Spectral gap of a quantum graph with twelve vertices and 17 wires

The wires are AC, AE, BG, CD, CE, DF, DK, FG, IJ, IL of length 1; AB, BF, EH, FI, FJ, GH, HJ of length 3. The Hamiltonian is −d²/dx², with ψ continuous and outgoing slopes that add up to zero at each vertex, so λ₁ = 0. Bound the gap λ₂. How far does it rise when two vertices are merged?

Bounds are rounded outwards (lower ones down, upper ones up). Percentages and ratios come from the printed bounds.

Cutting DK or IL disconnects the graph, so rearrangement compares it only with an interval of the same length 31 (Nicaise): λ₂ ≥ π²/961 ≥ 0.0102.

From above, take ψ linear on each wire, with A = −7, B = −3, C = −6, D = −3, E = −6, F = 1, G = −1, H = 0, I = 9, J = 8, K = −3, L = 10.

wire | ℓ | ∫ψ′² | ∫ψ | ∫ψ²
AB | 3 | 16/3 | −15 | 79
AC | 1 | 1 | −13/2 | 127/3
AE | 1 | 1 | −13/2 | 127/3
BF | 3 | 16/3 | −3 | 7
BG | 1 | 4 | −2 | 13/3
CD | 1 | 9 | −9/2 | 21
CE | 1 | 0 | −6 | 36
DF | 1 | 16 | −1 | 7/3
DK | 1 | 0 | −3 | 9
EH | 3 | 12 | −9 | 36
FG | 1 | 4 | 0 | 1/3
FI | 3 | 64/3 | 15 | 91
FJ | 3 | 49/3 | 27/2 | 73
GH | 3 | 1/3 | −3/2 | 1
HJ | 3 | 64/3 | 12 | 64
IJ | 1 | 1 | 17/2 | 217/3
IL | 1 | 1 | 19/2 | 271/3
all | 31 | 119 | 1/2 | 2014/3

With its mean removed, λ₂ ≤ 119/(2014/3 − (1/2)²/31) = 44268/249733 ≤ 0.1773.

On all such functions, ∫ψ′² − 0.15∫ψ² has the diagonal (2.083, 1.317, 2.85, 2.85, 2.083, 2.45, 2.083, 0.55, 2.083, 1.317, 0.95, 0.95) and the off-diagonals −1.025 for ℓ = 1 and −0.4083 for ℓ = 3. Of its pivots 2.08, 1.24, 2.31, 2.40, 0.292, 1.26, −1.75, 1.31, 2.04, 0.945, 0.587, 0.142, one is negative, so these functions' gap exceeds 0.15. The rest of a general ψ vanishes at the vertices, adds its energy without a cross term, and costs at least π²/9. By Cauchy–Schwarz, 1/λ₂ ≤ 1/0.15 + 9/π², so λ₂ ≥ 0.1319. Dividing the wires into equal elements, the same two arguments give:

length | nodes | lower | upper | width/upper | time
1 | 26 | 0.1635 | 0.1664 | 1.7% | 2 ms
1/2 | 57 | 0.16396 | 0.16466 | 0.43% | 4 ms
1/4 | 119 | 0.16406 | 0.16424 | 0.11% | 10 ms
1/8 | 243 | 0.164084 | 0.164127 | 0.026% | 40 ms

On a wire of length ℓ, a solution of energy k² is fixed by its end values, which allows an exact count. The number of levels below k² is Σ⌊kℓ/π⌋ plus the number of negative Gaussian pivots of the vertex matrix with diagonal Σ cot kℓ and off-diagonals −1/sin kℓ.

Here every kℓ is below π, so only the pivots count.

k | pivots, A to L | count
0.40508 | 5.04, 2.85, 5.62, 5.85, 0.387, 0.853, −44.0, 2.24, 4.85, 1.84, 1.28, 3.9×10⁻⁵ | 1
0.40509 | 5.04, 2.85, 5.62, 5.85, 0.387, 0.852, −44.1, 2.23, 4.85, 1.84, 1.28, −0.00012 | 2

The count alone gives 0.1640898 ≤ λ₂ ≤ 0.1640980, and its lower bound is 16 times the first one.

Merging is one constraint, so the new gap lies between λ₂ and λ₃. The same count gives λ₃ ≤ 0.2563, and is repeated for eight of the 66 pairs, starting where the trial ψ differs most.

merged | trial ψ at its vertices | new λ₂ ≥ | new λ₂ ≤ | change of midpoint
A with L | −7, 10 | 0.25419 | 0.25420 | +55%
B with L | −3, 10 | 0.22227 | 0.22228 | +35%
J with K | 8, −3 | 0.21697 | 0.21698 | +32%
A with H | −7, 0 | 0.18458 | 0.18459 | +12%
A with B | −7, −3 | 0.17187 | 0.17189 | +4.7%
C with D | −6, −3 | 0.17450 | 0.17451 | +6.3%
G with K | −1, −3 | 0.16634 | 0.16635 | +1.4%
B with K | −3, −3 | 0.16413 | 0.16414 | +0.03%

Among these, the largest rise is 55%, for A with L.